The low levels of HeH₂³⁺ as a bent triatomic

Nuclei 1–3, of charges 2, 1, 1, are fixed in the xy plane with R₁₂ = 4, R₂₃ = 4 and an angle of 75° at 2, which the x axis bisects. An electron in ℝ³, at distances r₁, r₂, r₃ from them, has H = −½Δ − 2/r₁ − 1/r₂ − 1/r₃ in atomic units. Which levels lie below −0.78125, and in what order?

Bounds are rounded outwards (lower ones down, upper ones up). Gaps come from the printed bounds.

The point group is Cs, and no two sites are equivalent. Its 2 symmetry sectors are named here by a function that belongs to each, about the centroid, (s) being the invariant one. The second level of (s) is called 2(s). One s orbital on each of the 3 sites spans 3×(s), and the 9 p orbitals span 6×(s) and 3×(z).

The table gives the distances Rᵢⱼ and, from their unrounded values, the potential of the other charges Zⱼ and ⟨H⟩ (rounded up) in each nucleus's own 1s orbital.
site | to 1 | to 2 | to 3 | Σ Zⱼ/Rᵢⱼ | 1s energy
1 | 0 | 4 | 4.87 | 0.455 | −2.45
2 | 4 | 0 | 4 | 0.750 | −1.24
3 | 4.87 | 4 | 0 | 0.661 | −1.16

By Birman–Schwinger, the levels below −(1.25)²/2 are as many as the eigenvalues above 1.25 of Σ ZᵢPᵢₙ/n, where Zᵢ is site i's charge and Pᵢₙ projects on its shell n of Sturmians (hydrogen orbitals with exponent 1.25) in the inner product of −½Δ + 0.78125. Past shell N, replacing 1/n by 0 can only lower that count, and by 1/(N+1) only raise it. The larger count is finite once 4/(N+1) < 1.25, from N = 3 on. Interval arithmetic gives these numbers of levels in each sector, and of states in all:
N | (s) | (z) | states | time
2 | ≥2 | ≥0 | ≥2 | 5 ms
3 | 2–10 | 0–2 | 2–12 | 10 ms
4 | 3–7 | 1 | 4–8 | 20 ms
6 | 6 | 1 | 7 | 30 ms
So exactly 7 states, not counting spin, lie below −0.78125.

Moving the exponent from 1.25 until a count changes encloses each level E.
level | N=4 (0.1 s) | N=8 (0.5 s) | N=12 (10 s) | functions | last gap/(−E)
1(s) | [−2.89, −2.04] | [−2.56, −2.32] | [−2.493, −2.405] | 1092 | 4%
2(s) | [−1.41, −1.19] | [−1.321, −1.290] | [−1.313, −1.302] | 1092 | 0.8%
3(s) | [−1.32, −0.96] | [−1.169, −1.126] | [−1.157, −1.141] | 1092 | 1%
4(s) | [−1.11, −0.76] | [−0.984, −0.928] | [−0.967, −0.946] | 1092 | 2%
5(s) | [−1.03, −0.67] | [−0.929, −0.892] | [−0.920, −0.908] | 1092 | 1%
6(s) | [−0.990, −0.646] | [−0.878, −0.819] | [−0.863, −0.838] | 1092 | 3%
1(z) | [−1.02, −0.83] | [−0.955, −0.937] | [−0.9501, −0.9458] | 858 | 0.5%
Of 6 pairs of levels in different sectors, these columns order 2, 5 and 5. N = 12 proves 1(s) < 2(s) < 3(s) < (4(s), 1(z), overlapping) < 5(s) < 6(s).

The counts are also what Lehmann's method needs. If (H−λ)(H+0.78125) is negative on the span of m independent trial functions of a sector, the top m of its counted levels lie above λ. With Ritz's upper bounds, even-tempered s, p, d and f Gaussians of that symmetry give
1(s) in [−2.456729, −2.456677], 2(s) in [−1.30854, −1.30842], 3(s) in [−1.15030, −1.15016], 4(s) in [−0.95778, −0.95732], 5(s) in [−0.91586, −0.91557] and 6(s) in [−0.85273, −0.85174] (321 functions, 3.1 s);
1(z) in [−0.9498, −0.9487] (135 functions, 1.6 s).
Taking the better of each pair of bounds, 1(s) < 2(s) < 3(s) < 4(s) < 1(z) < 5(s) < 6(s).

The first excitation, to 2(s), costs between 1.14 and 1.15.

With all lengths times 0.5, N = 12 gives 1(s) in [−2.948, −2.922], 2(s) in [−1.9387, −1.9296], 3(s) in [−1.5450, −1.5403], 4(s) in [−1.0920, −1.0866], 1(z) in [−1.29505, −1.29429], 5(s) in [−1.0254, −1.0167] and 6(s) in [−0.9542, −0.9490]. So on the way 4(s) crosses 1(z).